O(4) quantum rotors on the hexagonal diamond lattice

Each site of the infinite hexagonal diamond lattice (puckered honeycomb layers, joined by axial bonds) has a unit vector n with 4 components, whose squared angular momentum L² has levels l(l + 2). A site has 3 layer bonds and 1 axial bond.
H = ½ Σ L_i² − 6 Σ_layer n_i·n_j − 3 Σ_axial n_i·n_j.
Bound the ground-state energy per site, e.

Bounds are rounded outwards (lower ones down, upper ones up). Gaps come from the printed bounds.

Write the coupling as −(21/2)n·γn, where the matrix γ has 2/7 on layer bonds and 1/7 on axial bonds. Then −1 ≤ γ ≤ 1, and dropping L² gives e ≥ −21/2. Next give each bond the share |γ_ij| of its ends' kinetic energy. Its ground state is rotation invariant, and there it is |γ_ij| times the pendulum L² − 21 cos θ, with cos θ = n_i·n_j, which is tridiagonal on the zonal harmonics C_l, since cos θ C_l = ((l + 2)C_(l+1) + l C_(l−1))/(2l + 2). Its off-diagonal entries are negative, so putting any positive numbers in place of the C_l bounds it by the least ratio of a row's value to its C_l. Successive ratios C_l/C_(l−1) = 0.6, 0.435, 0.323, 0.246, 0.194, 0.186, 1, 1, … give at least −12.62. The shares add up to ½ per site, so e ≥ −6.310.

Completing a square gives L_i² ≥ div F_i − F_i² for any tangent field F_i. For a matrix B = b(γ), let F_i be the part of (Bn)_i tangent to the sphere, and s = n_i·(Bn)_i. Then L_i² ≥ 3(B_ii − s) + s² − (Bn)_i², and s² − 3s ≥ −9/4. What is left of H is a quadratic form in unit vectors, which its extreme eigenvalue bounds, so
e ≥ (3/2) tr b − 9/8 − ½ max(b² + 21γ),
with the trace taken per site and the maximum over −1 ≤ γ ≤ 1. Closed walks, with steps u = 2/7 and v = 1/7, give tr γ² = 3u² + v² = 13/49, tr γ⁴ = 15u⁴ + 12u²v² + v⁴ = 289/2401 and tr γ⁶ = 93u⁶ + 135u⁴v² + 27u²v⁴ + v⁶ ≈ 0.0699, while tr γ = tr γ³ = tr γ⁵ = 0.
b = 3.68 − 2.85γ has tr b = 3.68 and b² + 21γ = 13.5424 + 0.024γ + 8.1225γ² ≤ 21.689, so e ≥ −6.450.
b = 4.53 − 2.77γ − 1.36γ² has tr b ≈ 4.16918 and b² + 21γ = 20.5209 − 4.0962γ − 4.6487γ² + 7.5344γ³ + 1.8496γ⁴ ≤ 21.16, so e ≥ −5.452.
b = 4.59 − 2.29γ − 1.22γ² − 0.82γ³ has tr b ≈ 4.26633 and b² + 21γ = 21.0681 − 0.0222γ − 5.9555γ² − 1.94γ³ + 5.244γ⁴ + 2.0008γ⁵ + 0.6724γ⁶ ≤ 21.069, so e ≥ −5.261.
The spherical model's b = √(21 − 21γ) has tr b ≥ 4.3951 by Gauss quadrature, so e ≥ −5.033, which is the spin-wave energy less 9/8.

From above, independent rotors with |ψ|² = exp(κ cos θ) have ⟨cos θ⟩ = m(κ) = I₂(κ)/I₁(κ) and energy (3/8)κm − (21/2)m². At κ = 7.9, m = 0.8171 and e ≤ −4.589. The bound from a Jastrow state, |ψ|² = exp(−0.29 × potential energy), is only −1.669. If |ψ|² is the distribution of the directions of correlated Gaussian vectors, the bound is only −3.834.

The table collects the lower bounds, by the degree of b. Gaps to −4.589 are relative to the best trial state's |e|, 4.589.
method | e ≥ | gap | seconds
single bonds | −6.310 | 38% | –
degree 1 | −6.450 | 41% | 0.005
degree 2 | −5.452 | 19% | 0.008
degree 3 | −5.261 | 15% | 0.01
degree 5 | −5.085 | 11% | 0.03
degree 8 | −5.046 | 10% | 0.07
square root | −5.033 | 9.7% | 0.1
So −5.033 ≤ e ≤ −4.589. Second-order perturbation theory gives −(3/2 × 36 + 1/2 × 9)/12 ≈ −4.875, which isn't excluded. Spin waves give −21/2 + 3/2 × 4.395 ≈ −3.91, above a trial state.

With the coupling scaled, and the better lower bound's gap relative to the size of the upper bound:
factor | e ≥ (bonds) | e ≥ (square root) | e ≤ | state | gap
1/8 | −0.261 | −0.102 | −0.068 | Jastrow | 50%
1/4 | −0.865 | −0.454 | −0.242 | Gaussian | 88%
1/2 | −2.49 | −1.72 | −1.36 | product | 26%
2 | −14.80 | −12.81 | −12.23 | product | 4.7%
4 | −32.97 | −29.94 | −29.19 | product | 2.6%
16 | −149.26 | −142.76 | −141.44 | product | 0.93%